Li²⁺ in a spherical cavity: Temple and Lehmann bounds

In atomic units, H = −½∇² − 3/r acts in the 3D continuum region r < 1, with ψ = 0 at r = 1. Enclose E, the lowest level with ℓ = 1. Levels are counted within that sector.

Bounds, including intermediate ones, are rounded outwards (lower ones down, upper ones up). Gaps and percentages come from the printed numbers.

If E < ρ ≤ E₂, the second level, then (H − E)(H − ρ) ≥ 0. That gives Temple's E ≥ ⟨H⟩ − variance/(ρ − ⟨H⟩) whenever ⟨H⟩ < ρ. Removing the wall at r = 1 lowers every level, to the Coulomb level n = 1 + 2 = 3, so E₂ ≥ −3²/(2·3²) = −0.5000. A share 0.19 of the kinetic energy holds −3/r above its level n = 2, −1.125/0.19. The other 0.81 sees the empty cavity, whose second level exceeds 29.83, so E₂ ≥ 0.81·29.83 − 1.125/0.19 ≥ 18.24. The tangent 3/r ≤ (5/8)/r² + 18/5 turns the empty cavity's Bessel order 3/2 into 1. That function's second positive zero exceeds 7.015, so E₂ ≥ 7.015²/2 − 18/5 ≥ 21.00. Take ρ = 21.

Put r = x and write the radial function as r f(x). On 0 < x < 1,
  Hf = [−x f″ − 4f′ − 6f]/(2x).
The measure is x⁴ dx, and f needs f(1) = 0. The first three basis functions are
  f₁ = 1 − x,  Hf₁ = −1/x + 3
  f₂ = x − x²,  Hf₂ = −2/x + 2 + 3x
  f₃ = x² − x³,  Hf₃ = −5 + 6x + 3x²
i, j | ⟨fᵢ, fⱼ⟩ | ⟨fᵢ, Hfⱼ⟩ | ⟨Hfᵢ, Hfⱼ⟩
1, 1 | 1/105 | 1/20 | 19/30
1, 2 | 1/168 | 4/105 | 23/30
2, 2 | 1/252 | 29/840 | 107/105
1, 3 | 1/252 | 5/168 | 117/140
2, 3 | 1/360 | 5/168 | 323/280
3, 3 | 1/495 | 23/840 | 19/14

Alone, f₁ has ⟨H⟩ = 21/4 ≈ 5.250 and variance 38.94. Subtracting 38.94/15.75 ≈ 2.472 gives E ≥ 2.77.
The 2×2 secular equation 5ε² − 156ε + 582 = 0 has roots 4.3324 and 26.868 (rounded up), so E ≤ 4.3324. Lehmann's vector, which maximizes the Temple bound, is near
  f = 19f₁ − 13f₂ = 19 − 32x + 13x²,
  Hf = 7/x + 31 − 39x,
with ⟨H⟩ = 555/128 ≈ 4.33594 and variance 0.1331. Subtracting 0.1331/16.66 ≈ 0.00799 gives E ≥ 4.32795.
The 3×3 secular equation 4ε³ − 369ε² + 7488ε − 25839 = 0 has roots 4.3322, 22.953 and 64.966 (rounded up), so E ≤ 4.3322. Lehmann's vector is near
  f = 34f₁ − 22f₂ − f₃ = 34 − 56x + 21x² + x³,
  Hf = 10/x + 63 − 72x − 3x²,
with ⟨H⟩ = 466587/107548 ≈ 4.33841 and variance 0.1753. Subtracting 0.1753/16.66 ≈ 0.01052 gives E ≥ 4.3278.

More polynomials close the gap, which is given relative to Δ = E₂ − E ≈ 18.3:
functions | Ritz upper | Temple with Ritz's vector | Lehmann lower | gap/Δ | seconds
1 | 5.3 | 2.7 | 2.7 | 0.14 | 0.001
2 | 4.3324 | 4.3183 | 4.3282 | 2.3e-4 | 0.002
3 | 4.3322 | 4.3232 | 4.3282 | 2.2e-4 | 0.003
4 | 4.331257 | 4.331174 | 4.331228 | 1.6e-6 | 0.004
6 | 4.331252814 | 4.331252775 | 4.331252797 | 9.3e-10 | 0.006

The lower bound that each floor gives, with three functions (the last is min Hψ/ψ for a polynomial with one node):
floor | ρ | Lehmann
free atom | −0.5 | no bound
shared kinetic energy | 18.24 | 4.32669
inverse-square tangent | 21 | 4.32829
local energy | 22.6 | 4.32981
At ρ = 21, raising the lower bound from 4.3282 to 4.331252797 closes 76% of the 3-function gap.

The sector's lowest level of H + g/r is concave in g, with slope ⟨1/r⟩. Local-energy bounds put it above 4.53117 at g = 0.1, above 4.13070 at g = −0.1 and below 4.33126 at g = 0. The two chords give 1.9991 ≤ ⟨1/r⟩ ≤ 2.0056. By the virial theorem the mean pressure on the wall is P = (2E + 3⟨1/r⟩)/(4π), so 1.1665 ≤ P ≤ 1.1682, or about 34000 GPa.